Eight impenetrable particles of unequal masses

Point particles of masses 1, 3, 3, 6, 3, 6, 1 and 6 keep that order in a hard box of length 1. H = −Σ(1/mᵢ)∂ᵢ², and ψ vanishes at every contact, so this is a billiard in an 8-simplex. Bound its ground energy E, in units of π².

Bounds are rounded outwards (lower ones down, upper ones up). Percentages come from the printed bounds.

Equal masses m are free fermions with E = 204/m, and adding mass lowers E, so 34 ≤ E ≤ 204.

Let s₀, …, s₈ be the gaps. Their product φ is positive, and its local energy Hφ/φ, whose minimum is a lower bound (Barta), is 2/(s₀s₁) + 2/(3s₁s₂) + 2/(3s₂s₃) + 1/(3s₃s₄) + 2/(3s₄s₅) + 1/(3s₅s₆) + 2/(s₆s₇) + 1/(3s₇s₈). Apply AM–GM with the weights (8, 3, 5, 2, 5, 2, 7, 3)/35. The resulting monomial is least at s = (8, 11, 8, 7, 7, 7, 9, 10, 3)/70, so π²E ≥ 8×35³/(3³·7²⁸·8²⁴·9¹²·10¹⁰·11¹¹·12⁴·15¹⁰·18³)^(1/35), or E ≥ 49.84.

Dropping the kinetic energy of every (k + 1)-th particle turns it into a wall that may stand anywhere. A block between walls costs e/length², and by Hölder the blocks together cost at least (Σ∛e)³. Unequal blocks are triangles and tetrahedra, certified by finite elements. Their e and all cube roots are rounded down.

k | frozen particles | blocks' masses and e | cost
1 | 1, 3, 5, 7 | (3) 1/3; (6) 1/6; (6) 1/6; (6) 1/6 | (0.693 + 0.550 + 0.550 + 0.550)³ ≥ 12.86
1 | 2, 4, 6, 8 | (1) 1; (3) 1/3; (3) 1/3; (1) 1 | (1 + 0.693 + 0.693 + 1)³ ≥ 38.82
2 | 1, 4, 7 | (3, 3) 5/3; (3, 6) 1.214; (6) 1/6 | (1.185 + 1.066 + 0.550)³ ≥ 21.97
2 | 2, 5, 8 | (1) 1; (3, 6) 1.214; (6, 1) 2.475 | (1 + 1.066 + 1.352)³ ≥ 39.93
2 | 3, 6 | (1, 3) 3.111; (6, 3) 1.214; (1, 6) 2.475 | (1.459 + 1.066 + 1.352)³ ≥ 58.27
3 | 1, 5 | (3, 3, 6) 3.752; (6, 1, 6) 4.941 | (1.553 + 1.703)³ ≥ 34.51
3 | 2, 6 | (1) 1; (3, 6, 3) 3.907; (1, 6) 2.475 | (1 + 1.575 + 1.352)³ ≥ 60.55
3 | 3, 7 | (1, 3) 3.111; (6, 3, 6) 2.964; (6) 1/6 | (1.459 + 1.436 + 0.550)³ ≥ 40.88
3 | 4, 8 | (1, 3, 3) 7.330; (3, 6, 1) 6.416 | (1.942 + 1.858)³ ≥ 54.87

Each particle moves in k of its k + 1 rows, so E ≥ 12.86 + 38.82 ≥ 51.68, E ≥ (21.97 + 39.93 + 58.27)/2 ≥ 60.08 and E ≥ (34.51 + 60.55 + 40.88 + 54.87)/3 ≥ 63.60. From above, try Πsᵃ, with a power a for each gap.

gap | adjacent Σ1/m | a | Σ(1/m)/(2a − 1) | mean s
s₀ | 1 | 3/2 | 1/2 | 4/35 = 0.114
s₁ | 1 + 1/3 = 4/3 | 7/4 | 8/15 | 4.5/35 = 0.129
s₂ | 1/3 + 1/3 = 2/3 | 3/2 | 1/3 | 4/35 = 0.114
s₃ | 1/3 + 1/6 = 1/2 | 5/4 | 1/3 | 3.5/35 = 0.100
s₄ | 1/6 + 1/3 = 1/2 | 5/4 | 1/3 | 3.5/35 = 0.100
s₅ | 1/3 + 1/6 = 1/2 | 5/4 | 1/3 | 3.5/35 = 0.100
s₆ | 1/6 + 1 = 7/6 | 7/4 | 7/15 | 4.5/35 = 0.129
s₇ | 1 + 1/6 = 7/6 | 7/4 | 7/15 | 4.5/35 = 0.129
s₈ | 1/6 | 1 | 1/6 | 3/35 = 0.086

With Σ(2a + 1) = 35 and the fourth column's sum, Dirichlet's integral gives π²E ≤ 34×33×(52/15)/4. A polynomial factor improves on it:

degree | terms | E ≤ | excess over 63.60 | time
0 | 1 | 98.53 | 55% | 9 ms
1 | 9 | 96.73 | 52% | 10 ms
2 | 45 | 88.50 | 39% | 20 ms
3 | 165 | 86.49 | 36% | 50 ms

So 63.60 ≤ E ≤ 86.49, where the lower bound is that of k = 3. The last trial state has the mean gaps (0.123, 0.137, 0.111, 0.100, 0.099, 0.099, 0.130, 0.130, 0.071).